Two-mode Rabi model: bounds on ⟨a†a⟩

A doublet (σz = ±1, σ₊ = σ₋† = |↑⟩⟨↓|) couples to untruncated oscillators a and b. In units of a's quantum,
H = a†a + 1.25b†b + 0.5σz + 0.1(ab + a†b†)(σ₊ + σ₋).
Enclose ⟨a†a⟩ in the lowest of the states that H connects to |0,0,↓⟩ (no quanta in a, none in b).

Bounds, which may include a small safety margin, are rounded outwards (lower ones down, upper ones up), and pivots are rounded down. Widths come from the printed numbers.

abσ₊ annihilates |0,0,↓⟩, and a†b†σ₊ and a†b†σ₋ alternately generate |0,0,↓⟩, |1,1,↑⟩, |2,2,↓⟩, |3,3,↑⟩, |4,4,↓⟩, …. In this chain d(n) = ⟨n|H|n⟩ and β(n) = ⟨n−1|H|n⟩², counting sites from 0.
|2j,2j,↓⟩: d(2j) = 2j + 1.25(2j) − 0.5 = 4.5j − 0.5, β(2j) = 0.01(2j)².
|2j+1,2j+1,↑⟩: d(2j+1) = (2j+1) + 1.25(2j+1) + 0.5 = 4.5j + 2.75, β(2j+1) = 0.01(2j+1)².
Thus d = −0.5, 2.75, 4, 7.25, 8.5, 11.75, 13, 16.25, … and β = 0, 0.01, 0.04, 0.09, 0.16, 0.25, 0.36, 0.49, ….

The lowest state is a trial state for H + εa†a, whose lowest level therefore obeys E(ε) ≤ E(0) + ε⟨a†a⟩. So E(0) is needed from above, and E(±ε) from below. The state ψ = (100, −3) has Σψ² = 10009 and Σdψ² = −5000 + 24.75 = −4975.25, and the links subtract 2(300√0.01) ≥ 60, so ⟨H⟩ ≤ (−4975.25 − 60)/10009 ≤ −0.503. Its own value of a†a, (9)/10009 ≈ 8.99e-4, is no bound.

For ε = 0.05, d(2j) = 4.6j − 0.5 and d(2j+1) = 4.6j + 2.8. For any weight q > 0, a link can lower the energy by at most qψ(n)² + (β/q)ψ(n−1)², by a completed square. So H ≥ diag R, with R(n) = d(n) − q(n) − β(n+1)/q(n+1) and q(0) = 0. The weights q(2j) = 2(2j) and q(2j+1) = 2(2j+1) give
R(2j) = 4.6j − 0.5 − 2(2j) − 0.005(2j+1) = 0.59j − 0.505,
R(2j+1) = 4.6j + 2.8 − 2(2j+1) − 0.005(2j+2) = 0.59j + 0.79.
Beyond site 3, R(n) ≥ R(4) = 0.675 ≥ x = −0.5032, so there the pivots of H − x, eliminated inwards by p(n) = d(n) − x − β(n+1)/p(n+1), are at least q(n). From q(4) = 8, rounding down:
p(3): 7.9032 − 0.16/8 → 7.8832
p(2): 4.6032 − 0.09/7.8832 → 4.5917
p(1): 3.3032 − 0.04/4.5917 → 3.2944
p(0): 0.0032 − 0.01/3.2944 → 0.0001
All are positive, so E(0.05) ≥ −0.5032.

For ε = −0.05, d(2j) = 4.4j − 0.5 and d(2j+1) = 4.4j + 2.7. The same q gives R(2j) = 0.39j − 0.505 and R(2j+1) = 0.39j + 0.69. Beyond site 3, R(n) ≥ R(4) = 0.275 ≥ x = −0.5033, and from q(4) = 8:
p(3): 7.6033 − 0.16/8 → 7.5833
p(2): 4.4033 − 0.09/7.5833 → 4.3914
p(1): 3.2033 − 0.04/4.3914 → 3.1941
p(0): 0.0033 − 0.01/3.1941 → 0.0001
So E(−0.05) ≥ −0.5033.

Hence ⟨a†a⟩ ≥ (−0.5032 + 0.503)/0.05 = −0.004 (which is trivial) and ⟨a†a⟩ ≤ (−0.503 + 0.5033)/0.05 = 0.006. With more digits in the energies, and ⟨a†a⟩ ≈ 9.53e-4 as the scale:
last site kept | ε | lower | upper | width/⟨a†a⟩
1 | ±0.1 | 0.00082 | 0.00108 | 0.27
1 | ±0.01 | −0.0001 | 0.0019 | 2.1
1 | ±0.001 | −0.009 | 0.011 | 21
3 | ±0.1 | 0.000924 | 0.000984 | 0.063
3 | ±0.01 | 0.0009500 | 0.0009560 | 0.0063
3 | ±0.001 | 0.0009525 | 0.0009535 | 0.0010
5 | ±0.1 | 0.000924 | 0.000984 | 0.063
5 | ±0.01 | 0.0009500 | 0.0009560 | 0.0063
5 | ±0.001 | 0.00095260 | 0.00095340 | 8.4e-4

The curvature −E″(0) ≈ 5.9e-4 adds about 5.9e-4|ε| to the width at small ε, while errors in the energies are divided by |ε|. From the row with last site 5 and ε = ±0.001, 0.00095260 ≤ ⟨a†a⟩ ≤ 0.00095340.